Ground-state bootstrap of two coupled Kerr oscillators with one-photon driving

Bosonic modes a and b have, with no cut-off on the number of quanta,
  H = a†²a² − a†a − 2(a† + a) + 0.5b†²b² + b†b − 0.25(b† + b) + 2(a†b + b†a).
Bound its lowest eigenvalue E₀ on both sides.

Bounds, including derived ones, are rounded outwards (lower ones down, upper ones up). Widths and growth factors come from the printed numbers, and keep two significant digits.

Means are taken in a ground state, averaged over complex conjugation, so they are real. The equations of motion are
  [a, H] = 2a†a² − a + 2b − 2
  [b, H] = b†b² + 2a + b − 0.25
Stationarity, ⟨[O, H]⟩ = 0, gives
  O = a: 2⟨a†a²⟩ − ⟨a⟩ + 2⟨b⟩ − 2 = 0
  O = b: ⟨b†b²⟩ + 2⟨a⟩ + ⟨b⟩ − 0.25 = 0
  O = a²: 4⟨a†a³⟩ + 4⟨ab⟩ − 4⟨a⟩ = 0
  O = a†b: −2⟨a†b†a²⟩ + ⟨b†²ab⟩ + 2⟨a†a⟩ + 2⟨b†a⟩ − 2⟨b†b⟩ − 0.25⟨a⟩ + 2⟨b⟩ = 0
  O = ab: 2⟨a†a²b⟩ + ⟨b†ab²⟩ + 2⟨a²⟩ + 2⟨b²⟩ − 0.25⟨a⟩ − 2⟨b⟩ = 0
No operator lowers the ground energy, so ⟨O†[H, O]⟩ ≥ 0:
  O = a: −2⟨a†²a²⟩ + ⟨a†a⟩ − 2⟨b†a⟩ + 2⟨a⟩ ≥ 0
  O = a†: 2⟨a†²a²⟩ + 3⟨a†a⟩ + 2⟨b†a⟩ − 2⟨a⟩ − 1 ≥ 0
  O = b: −⟨b†²b²⟩ − 2⟨b†a⟩ − ⟨b†b⟩ + 0.25⟨b⟩ ≥ 0
  O = b†: ⟨b†²b²⟩ + 2⟨b†a⟩ + 3⟨b†b⟩ − 0.25⟨b⟩ + 1 ≥ 0
  O = a†a: −2⟨b†a⟩ + 2⟨a⟩ ≥ 0
  O = a†b: 2⟨a†²b†a²b⟩ − ⟨a†b†²ab²⟩ − 2⟨a†b†a²⟩ + 2⟨a†b†ab⟩ + 2⟨b†²ab⟩ − ⟨b†²b²⟩ + 0.25⟨a†ab⟩ − 2⟨b†ab⟩ − 2⟨b†a⟩ − 2⟨b†b⟩ + 0.25⟨b⟩ ≥ 0

For a short certificate, H equals −8.63 + v†Gv, where the positive pivots of G's Gaussian elimination show that it is a sum of squares:
  v = (b†b, a†a, b, a, b†, a†, 1), G = [0.5, 0, −0.2767, −0.1211, 0.2767, 0.1211, −0.7638; 0, 1, 0.3024, 0.6125, −0.3024, −0.6125, −2.297; −0.2767, 0.3024, 1.7312, 1.716, 0, 0.0587, −0.815; −0.1211, 0.6125, 1.716, 2.0815, −0.0587, 0, −2.276; 0.2767, −0.3024, 0, −0.0587, 0.2964, 0.284, 0.2883; 0.1211, −0.6125, 0.0587, 0, 0.284, 0.5125, 0.8885; −0.7638, −2.297, −0.815, −2.276, 0.2883, 0.8885, 7.8211], pivots ≈ 0.50, 1.0, 1.5, 0.24, 0.0021, 0.0019, 0.028
So E₀ ≥ −8.63.

By themselves, squares O†O with O above degree 2 add nothing, since their leading terms can't cancel. They count in the rows that impose both ⟨O†O⟩ ≥ 0 and ⟨O†[H, O]⟩ ≥ 0. The table has the least and greatest ⟨H⟩ that the constraints allow, for all O up to a degree, from exactly checked semidefinite duals. The width between them is relative to 1.01, the best upper bound's gain over the best coherent state, whose energy is about −7.392.

constraints | free moments | lower | upper | width | seconds
squares only | 37 | −8.4094 | none | — | 0.05
both, degree 2 | 51 | −8.4093 | −7.030 | 1.4 | 0.1
both, degree 3 | 120 | −8.4049911 | −8.40418 | 8.0×10⁻⁴ | 2
both, degree 4 | 228 | −8.40498655 | −8.40498654 | 9.9×10⁻⁹ | 31

A trial state with 30 oscillator states a mode gives E₀ ≤ −8.40498654. With constraints left out at degree 3, each bound's distance from the opposite end of the best interval, [−8.40498655, −8.40498654], grows by the factor in brackets:

restriction | lower | upper
O above degree 2 only annihilates | −8.4074 (×530) | −8.118 (×360)
O above degree 2 has at most one creation operator | −8.40549 (×110) | −8.314 (×110)
no O above degree 2 mixes modes | −8.40537 (×84) | −8.353 (×64)
⟨O†[H, O]⟩ ≥ 0 only to degree 2, stationarity kept | −8.405085 (×22) | −8.367 (×47)
⟨O†O⟩ only to degree 2 | −8.4065 (×330) | −8.392 (×16)

With ⟨H⟩ at most the trial state's energy, the constraints bound other means, beside uncertified values.

mean of | certified at degree 3 | an optimum with squares only
a†a | [2.28214, 2.28216] | 2.28
b†b | [1.49049, 1.49052] | 1.49
a†²a² | [3.96048, 3.96054] | 3.96
a† + a | [2.85495, 2.85498] | 2.85
a†² + a² | [3.23383, 3.23387] | 3.22
a†b + b†a | [−3.60937, −3.60933] | −3.61
a†b† + ab | [−2.87184, −2.87180] | −2.86
a†b†ab | [3.06278, 3.06284] | 3.07

The best coherent state, rounded to a = 1.4 and b = −1.1, gives E₀ ≤ −7.386. The ratio ⟨a†²a²⟩/⟨a†a⟩² is in [0.7604, 0.7605], so the number distribution is narrower than Poisson's. The variance of a + a† is in [0.6471, 0.6475], below the vacuum's 1. The covariance of a†a and b†b is negative, in [−0.33883, −0.33866].